The zero-point energy of springs on an open chain of five sites

Each site has a position x and a momentum p = −i∂/∂x. Enclose the lowest eigenvalue E₀ of
  (a) 2H = Σ pᵢ² + x₁² + 2x₂² + 2x₃² + 2x₄² + x₅² + (x₁ − x₂)² + (x₂ − x₃)² + (x₃ − x₄)² + (x₄ − x₅)²
  (b) 2H = Σ pᵢ² + 2x₁² + 2x₂² + 2x₃² + 2x₄² + 2x₅² + 3(x₁ − x₂)² + 3(x₂ − x₃)² + 3(x₃ − x₄)² + 3(x₄ − x₅)²
  (c) 2H = Σ pᵢ² + 2x₁² + 2x₂² + 2x₃² + 2x₄² + 2x₅² + (x₁ − x₂)² + (x₂ − x₃)² + (x₃ − x₄)² + (x₄ − x₅)²

Bounds are rounded outwards (lower ones down, upper ones up), and the rounded matrix W has its diagonal lowered where the proof needs it. Percentages come from the rounded numbers as printed.

(a) The potential is xᵀKx/2, with K = [[2, −1, 0, 0, 0], [−1, 4, −1, 0, 0], [0, −1, 4, −1, 0], [0, 0, −1, 4, −1], [0, 0, 0, −1, 2]]. Dropping the springs gives E₀ ≥ 1 + 3√2/2 ≥ 3.1213, and a product of Gaussians gives E₀ ≤ ½Σ√Kᵢᵢ = 3 + √2 ≤ 4.4143. The exact answer is ½ tr √K, so let W be a rounded, symmetric √K. With A = ∇ + Wx and R = K − W², 2H = A†·A + ΣWᵢᵢ + xᵀRx. If R is diagonally dominant then R ⪰ 0, and ½ tr W is a lower bound. The energy of the state exp(−xᵀWx/2) exceeds that by ¼ tr(RW⁻¹), which is at most (tr R)/(4w) if W ⪰ w > 0.

Take W = [[1.3, −0.3, 0, 0, 0], [−0.3, 1.8, −0.3, 0, 0], [0, −0.3, 1.8, −0.3, 0], [0, 0, −0.3, 1.8, −0.3], [0, 0, 0, −0.3, 1.3]].
Then R = [[0.22, −0.07, −0.09, 0, 0], [−0.07, 0.58, 0.08, −0.09, 0], [−0.09, 0.08, 0.58, 0.08, −0.09], [0, −0.09, 0.08, 0.58, −0.07], [0, 0, −0.09, −0.07, 0.22]], whose diagonal dominates by 0.06, 0.34, 0.24, 0.34, 0.06. So E₀ ≥ 4. Gershgorin's discs give w = 1, and E₀ ≤ 4 + 2.18/(4·1) = 4.545, which does not improve on the earlier upper bound.

Take W = [[1.36, −0.3, −0.02, 0, 0], [−0.3, 1.94, −0.26, −0.02, 0], [−0.02, −0.26, 1.94, −0.26, −0.02], [0, −0.02, −0.26, 1.94, −0.3], [0, 0, −0.02, −0.3, 1.36]].
Then R = [[0.06, −0.0152, −0.012, −0.0112, −0.0004], [−0.0152, 0.0784, −0.0024, 0.01, −0.0112], [−0.012, −0.0024, 0.1004, −0.0024, −0.012], [−0.0112, 0.01, −0.0024, 0.0784, −0.0152], [−0.0004, −0.0112, −0.012, −0.0152, 0.06]], whose diagonal dominates by 0.0212, 0.0396, 0.0716, 0.0396, 0.0212. So E₀ ≥ 4.27. Gershgorin's discs give w = 1.04, and E₀ ≤ 4.27 + 0.3772/(4·1.04) ≤ 4.3607.

Hence 4.27 ≤ E₀ ≤ 4.3607, a gap of 7.3% of the upper bound on what the springs add (4.3607 − 3.1213 = 1.2394). Numerically (uncertified) E₀ ≈ 4.3250, so the lower bound has 61% of the slack.

(b) Now K = [[5, −3, 0, 0, 0], [−3, 8, −3, 0, 0], [0, −3, 8, −3, 0], [0, 0, −3, 8, −3], [0, 0, 0, −3, 5]]. Without springs, E₀ ≥ 5√2/2 ≥ 3.5355, and a product of Gaussians gives E₀ ≤ ½Σ√Kᵢᵢ = 3√2 + √5 ≤ 6.4788.

Keeping only the diagonal and the bonds, take W = [[1.9, −0.6, 0, 0, 0], [−0.6, 2.5, −0.6, 0, 0], [0, −0.6, 2.5, −0.6, 0], [0, 0, −0.6, 2.5, −0.6], [0, 0, 0, −0.6, 1.9]].
Then R = [[1.03, −0.36, −0.36, 0, 0], [−0.36, 1.03, 0, −0.36, 0], [−0.36, 0, 1.03, 0, −0.36], [0, −0.36, 0, 1.03, −0.36], [0, 0, −0.36, −0.36, 1.03]], whose diagonal dominates by 0.31, 0.31, 0.31, 0.31, 0.31. So E₀ ≥ 5.65. Gershgorin's discs give w = 1.3, and E₀ ≤ 5.65 + 5.15/(4·1.3) = 3453/520 ≤ 6.6404, which does not improve on the earlier upper bound.

Take W = [[2.1, −0.62, −0.08, −0.02, 0], [−0.62, 2.66, −0.58, −0.06, −0.02], [−0.08, −0.58, 2.68, −0.58, −0.08], [−0.02, −0.06, −0.58, 2.66, −0.62], [0, −0.02, −0.08, −0.62, 2.1]].
Then R = [[0.1988, −0.0964, 0.0112, 0.0116, −0.0312], [−0.0964, 0.1996, 0.0112, −0.042, 0.0116], [0.0112, 0.0112, 0.132, 0.0112, 0.0112], [0.0116, −0.042, 0.0112, 0.1996, −0.0964], [−0.0312, 0.0116, 0.0112, −0.0964, 0.1988]], whose diagonal dominates by 0.0484, 0.0384, 0.0872, 0.0384, 0.0484. So E₀ ≥ 6.1. Gershgorin's discs give w = 1.36, and E₀ ≤ 6.1 + 0.9288/(4·1.36) ≤ 6.2708.

Hence 6.1 ≤ E₀ ≤ 6.2708, a gap of 6.2% of the upper bound on what the springs add (6.2708 − 3.5355 = 2.7353). Numerically E₀ ≈ 6.1957, so the lower bound has 56% of the slack.

(c) Now K = [[3, −1, 0, 0, 0], [−1, 4, −1, 0, 0], [0, −1, 4, −1, 0], [0, 0, −1, 4, −1], [0, 0, 0, −1, 3]]. Without springs, E₀ ≥ 5√2/2 ≥ 3.5355, and a product of Gaussians gives E₀ ≤ ½Σ√Kᵢᵢ = 3 + √3 ≤ 4.7321.

Take W = [[1.6, −0.3, 0, 0, 0], [−0.3, 1.8, −0.3, 0, 0], [0, −0.3, 1.8, −0.3, 0], [0, 0, −0.3, 1.8, −0.3], [0, 0, 0, −0.3, 1.6]].
Then R = [[0.35, 0.02, −0.09, 0, 0], [0.02, 0.58, 0.08, −0.09, 0], [−0.09, 0.08, 0.58, 0.08, −0.09], [0, −0.09, 0.08, 0.58, 0.02], [0, 0, −0.09, 0.02, 0.35]], whose diagonal dominates by 0.24, 0.39, 0.24, 0.39, 0.24. So E₀ ≥ 4.3. Gershgorin's discs give w = 1.2, and E₀ ≤ 4.3 + 2.44/(4·1.2) = 577/120 ≤ 4.8084, which does not improve on the earlier upper bound.

Take W = [[1.7, −0.28, −0.02, 0, 0], [−0.28, 1.94, −0.26, −0.02, 0], [−0.02, −0.26, 1.96, −0.26, −0.02], [0, −0.02, −0.26, 1.94, −0.28], [0, 0, −0.02, −0.28, 1.7]].
Then R = [[0.0312, 0.014, 0.0004, −0.0108, −0.0004], [0.014, 0.09, 0.0032, 0.01, −0.0108], [0.0004, 0.0032, 0.0224, 0.0032, 0.0004], [−0.0108, 0.01, 0.0032, 0.09, 0.014], [−0.0004, −0.0108, 0.0004, 0.014, 0.0312]], whose diagonal dominates by 0.0056, 0.052, 0.0152, 0.052, 0.0056. So E₀ ≥ 4.62. Gershgorin's discs give w = 1.38, and E₀ ≤ 4.62 + 0.2648/(4·1.38) ≤ 4.6680.

Hence 4.62 ≤ E₀ ≤ 4.6680, a gap of 4.2% of the upper bound on what the springs add (4.668 − 3.5355 = 1.1325). Numerically E₀ ≈ 4.6579, so the lower bound has 79% of the slack.